Freezing one spin at a time: a lower bound for an 11-site piece of the triangular lattice in the Hubbard model

The sites, with one orbital each, lie on a triangular grid:

 1   2   3
       4   5   6
             7   8   9
                  10  11

The 16 nearest-neighbour bonds are 1–2–…–11, 2–4, 3–5, 5–7, 6–8, 8–10 and 9–11. The Hamiltonian is H = −t Σ hᵢⱼ + U Σ nᵢ↑nᵢ↓, where hᵢⱼ = Σσ (c†ᵢσ cⱼσ + h.c.) hops along a bond. Here t = −1 and U = 6, so energies are in units of |t|.

We bound E₀, the lowest energy of this finite lattice model with eight electrons, from below using only 11×11 matrices.

Bounds are rounded outwards (lower ones down, upper ones up), unless marked “about”. Gaps and percentages come from the printed numbers.

The one-electron levels are −2.188, −1.685, −1 (four times), −0.255, 0.583, 1.770, 2.603 and 3.171, so eight free electrons leave an open shell, with four in the four orbitals at −1. Minimizing the one-body part and the interaction separately gives about −11.75. From above, the best determinant found, which breaks spin symmetry with |n↑ − n↓| up to 0.89, gives −7.803 and a Lanczos vector of spin 1 over 108,900 determinants gives E₀ ≤ −8.658, a correlation energy of 0.855.

Every multiplet has a state with four electrons of each spin. Write H = H↑ + H↓, where H↑ has the up spins' one-body terms and half of the interaction. The down electrons don't move in H↑ (a Falicov–Kimball model), so its minimum is found by freezing them on four sites, raising those by 3, and filling the lowest four levels. H↓ has the same minimum. There are 330 patterns, in 136 symmetry classes, and all were bounded in interval arithmetic in <0.01 s. These are the lowest eight and the highest two. A bond is cut if just one of its ends holds a frozen electron.

frozen on | equivalent patterns | bonds cut | moving electrons there | energy ≥
{1, 9, 10, 11} | 1 | 3 | 0.07 | −5.2911
{1, 2, 3, 4} | 1 | 2 | 0.05 | −5.2036
{1, 2, 9, 11} | 2 | 5 | 0.06 | −5.1777
{1, 2, 3, 11} | 2 | 5 | 0.06 | −5.1767
{1, 6, 7, 11} | 1 | 7 | 0.12 | −5.1744
{1, 2, 6, 7} | 1 | 6 | 0.11 | −5.1190
{1, 2, 6, 11} | 2 | 7 | 0.08 | −5.1168
{8, 9, 10, 11} | 1 | 2 | 0.04 | −5.0817
{2, 5, 8, 9} | 2 | 12 | 0.33 | −3.9281
{2, 5, 8, 11} | 1 | 13 | 0.31 | −3.8460

With {1, 9, 10, 11} frozen, the filled levels are −2.062, −1.229 and −1 (twice), and the next is −0.270. Before rounding, the filled levels add up to the table's first energy, so E₀ ≥ 2×(−5.2911) = −10.5822. That closes 38% of the distance from −11.75 to the upper bound and leaves 225% of the correlation energy.

Nothing yet makes the frozen and the moving electrons share one density, as the two spins do at Sᶻ = 0 in any multiplet. Adding Σ wᵢ(nᵢ↑ − nᵢ↓) to H↑ and subtracting it from H↓ leaves H unchanged, and keeps the halves mirror images. A moving electron now pays wᵢ and a frozen one −wᵢ. The table gives mean densities per spin and site for the pattern above, each rounded on its own, and tuned values of w, with w₁ = 0.

equivalent sites | frozen | moving | trial state | w
1 | 1 | 0.02 | 0.36 | 0
2 | 0 | 0.42 | 0.34 | 0.52
3, 4 | 0 | 0.67 | 0.38 | 0.34
5 | 0 | 0.36 | 0.35 | 0.42
6, 7 | 0 | 0.66 | 0.37 | 0.37
8 | 0 | 0.50 | 0.37 | 0.35
9, 10 | 1 | 0.02 | 0.37 | 0.37
11 | 1 | 0.004 | 0.34 | 0.2

lowest patterns now | bonds cut | filled levels' sum ≥ | Σw over the pattern | energy ≥
{6, 7, 8, 9} | 5 | −3.5140 | 1.46 | −4.9740
{1, 2, 3, 4} | 2 | −3.7714 | 1.2 | −4.9714
{8, 9, 10, 11} | 2 | −3.6810 | 1.29 | −4.9710
{5, 9, 10, 11} | 6 | −3.6049 | 1.36 | −4.9649
{3, 4, 5, 6} | 5 | −3.4934 | 1.47 | −4.9634
{5, 6, 7, 8} | 4 | −3.4525 | 1.51 | −4.9625

So E₀ ≥ 2×(−4.9740) = −9.9480, and the gap shrinks by 33%, to 151% of the correlation energy. For other U and electron numbers N the same steps give:

U | N | a lowest pattern at w = 0 | bonds cut | E₀ ≥ | with tuned w | E₀ ≤ (determinant)
−4 | 8 | {2, 5, 9, 10} | 11 | −23.015 | −22.648 | −21.047
0.5 | 8 | {1, 6, 7, 11} | 7 | −11.537 | −11.428 | −11.237
2 | 8 | {1, 9, 10, 11} | 3 | −11.067 | −10.693 | −9.839
4 | 8 | {1, 9, 10, 11} | 3 | −10.754 | −10.183 | −8.480
8 | 8 | {1, 9, 10, 11} | 3 | −10.475 | −9.827 | −7.675
16 | 8 | {1, 9, 10, 11} | 3 | −10.274 | −9.626 | −7.544
6 | 2 | {1} | 1 | −4.341 | −4.116 | −3.888
6 | 4 | {1, 6} | 4 | −7.327 | −6.807 | −6.044
6 | 6 | {1, 6, 9} | 7 | −9.095 | −8.659 | −7.873
6 | 10 | {1, 6, 7, 8, 11} | 7 | −8.888 | −8.349 | −5.607
6 | 12 | {1, 2, 3, 5, 8, 11} | 11 | −3.022 | −2.393 | 0.272
6 | 14 | {2, 3, 5, 6, 8, 9, 11} | 10 | 6.217 | 6.454 | 9.055